Lowest subband of a wire of L-shaped section with 500 meV barriers

In this cross-section the outer rectangles reach to infinity. The inner columns are 3 and 5 nm wide, and the inner rows, from the top, 6 and 8 nm high.

  1    2    3    4
  5   [6]   7    8
  9  [10] [11]  12
 13   14   15   16

Brackets mark the well material, with V = 0 and effective mass m = 0.04. Elsewhere V = 500 meV and m = 0.08. Bound the lowest level E of −∇·c∇ + V in the plane, where c = (38.1/m) meV·nm². Then bound the probabilities of some well-occupied rectangles.

Bounds, including those on probabilities, are rounded outwards (lower ones down, upper ones up). Gaps and the probabilities' ranges come from the printed bounds.

In meV and nm, c = 952.5 in the well and 476.3 outside. Motion along any one column or row costs at least that line's one-dimensional lowest level ε.

line | well widths | ε ≥
column 1, 5, 9, 13 | no well | 500
column 2, 6, 10, 14 | 14 nm | 29.4
column 3, 7, 11, 15 | 8 nm | 67.1
column 4, 8, 12, 16 | no well | 500
row 1, 2, 3, 4 | no well | 500
row 5, 6, 7, 8 | 3 nm | 207
row 9, 10, 11, 12 | 8 nm | 67.1
row 13, 14, 15, 16 | no well | 500

With ε as the potential along the other axis, and the smaller c throughout, the adiabatic bound is E ≥ 100.0 by columns and 105.9 by rows. Hard walls around an 8×8 nm rectangle give E ≤ 952.5×π²/32 ≤ 293.8, already a bound state.

Hersch's method gives each shared border its own number p, and adds p∫ψ² over that border to the energy on one side and −p∫ψ² on the other, which changes nothing in total. Each rectangle then separates into intervals with these Robin coefficients at their ends (c∂ψ/∂n + pψ = 0), and E is at least the lowest rectangle's level. The table gives each interval's two coefficients and its ground state, with rounded constants and coordinates measured within the rectangle, and adds up the exact levels, each rounded down.

rectangle | x ends: ground state | y ends: ground state | level ≥
1 | (open, −290): exp(0.609x) | (−305, open): exp(−0.640y) | 500 − 176.6 − 195.4 = 128.0
2 | (290, 415): cos(0.591x − 0.80) | (−505, open): exp(−1.06y) | 500 + 166.6 − 535.5 = 131.1
3 | (−415, 150): cosh(0.872(5−x) + 0.38) | (−65, open): exp(−0.136y) | 500 − 361.8 − 8.9 = 129.3
4 | (−150, open): exp(−0.315x) | (−395, open): exp(−0.829y) | 500 − 47.3 − 327.7 = 125.0
5 | (open, −415): exp(0.871x) | (−85, 305): sinh(0.141(6−y) + 0.22) | 500 − 361.7 − 9.5 = 128.8
6 | (415, 195): cos(0.419x − 0.80) | (−215, 505): sinh(0.211(6−y) + 0.42) | 167.5 − 42.3 = 125.2
7 | (−195, 210): sinh(0.409(5−x) + 1.6) | (−375, 65): cosh(0.787(6−y) + 0.18) | 500 − 79.7 − 295.4 = 124.9
8 | (−210, open): exp(−0.441x) | (−365, 395): sinh(0.766(6−y) + 1.6) | 500 − 92.6 − 279.8 = 127.6
9 | (open, −435): exp(0.913x) | (285, 85): sin(0.232y + 0.37) | 500 − 397.4 + 25.6 = 128.2
10 | (435, −50): sin(0.279x + 0.55) | (440, 215): sin(0.234y + 0.47) | 74.0 + 52.0 = 126.0
11 | (50, 445): sin(0.255(5−x) + 0.50) | (445, 375): sin(0.257y + 0.50) | 61.8 + 63.0 = 124.8
12 | (−445, open): exp(−0.934x) | (300, 365): sin(0.293(8−y) + 0.36) | 500 − 415.9 + 40.8 = 124.9
13 | (open, −310): exp(0.651x) | (open, −285): exp(0.598y) | 500 − 201.8 − 170.6 = 127.6
14 | (310, −50): sin(0.269x + 0.39) | (open, −440): exp(0.924y) | 500 + 34.4 − 406.6 = 127.8
15 | (50, 295): sin(0.294(5−x) + 0.44) | (open, −445): exp(0.934y) | 500 + 41.1 − 415.9 = 125.2
16 | (−295, open): exp(−0.619x) | (open, −300): exp(0.630y) | 500 − 182.8 − 189.0 = 128.2

Hence E ≥ 124.8, set by rectangle 11. Subdividing tightens this. Each row below uses the optimal p on its grid for the lower bound, and Rayleigh–Ritz with piecewise biquadratic functions for the upper one. Those end in exponential tails.

parts per inner side | per open side | numbers p | lower | upper | gap/upper | time
1 | 1 | 24 | 125.4 | 128.9 | 2.7% | 6 ms
2 | 2 | 112 | 126.3 | 127.7 | 1.1% | 20 ms
4 | 4 | 480 | 126.79 | 127.14 | 0.28% | 50 ms
8 | 8 | 1984 | 126.956 | 127.035 | 0.062% | 0.3 s
16 | 17 | 8580 | 127.003 | 127.025 | 0.017% | 1.7 s

Against 127.025, the adiabatic 105.9 is 17% too low, Hersch's 124.8 is 1.8% too low, and the hard-wall value is 2.31 times as high.

Add a potential ±v where the ground state has probability P. As a trial state it gives E(±v) ≤ E ± vP, so with E ≤ 127.025, Hersch's lower bounds on E(+v) and E(−v) confine P.

place | v | E(+v) ≥ | E(−v) ≥ | proved range of P | best trial state
11 | 5 | 129.804 | 124.067 | 55.5% to 59.2% | 57.4%
10 | 5 | 128.454 | 125.429 | 28.5% to 32.0% | 30.3%
6 | 5 | 127.138 | 126.766 | 2.2% to 5.2% | 3.7%
the barrier | 5 | 127.386 | 126.521 | 7.2% to 10.1% | 8.7%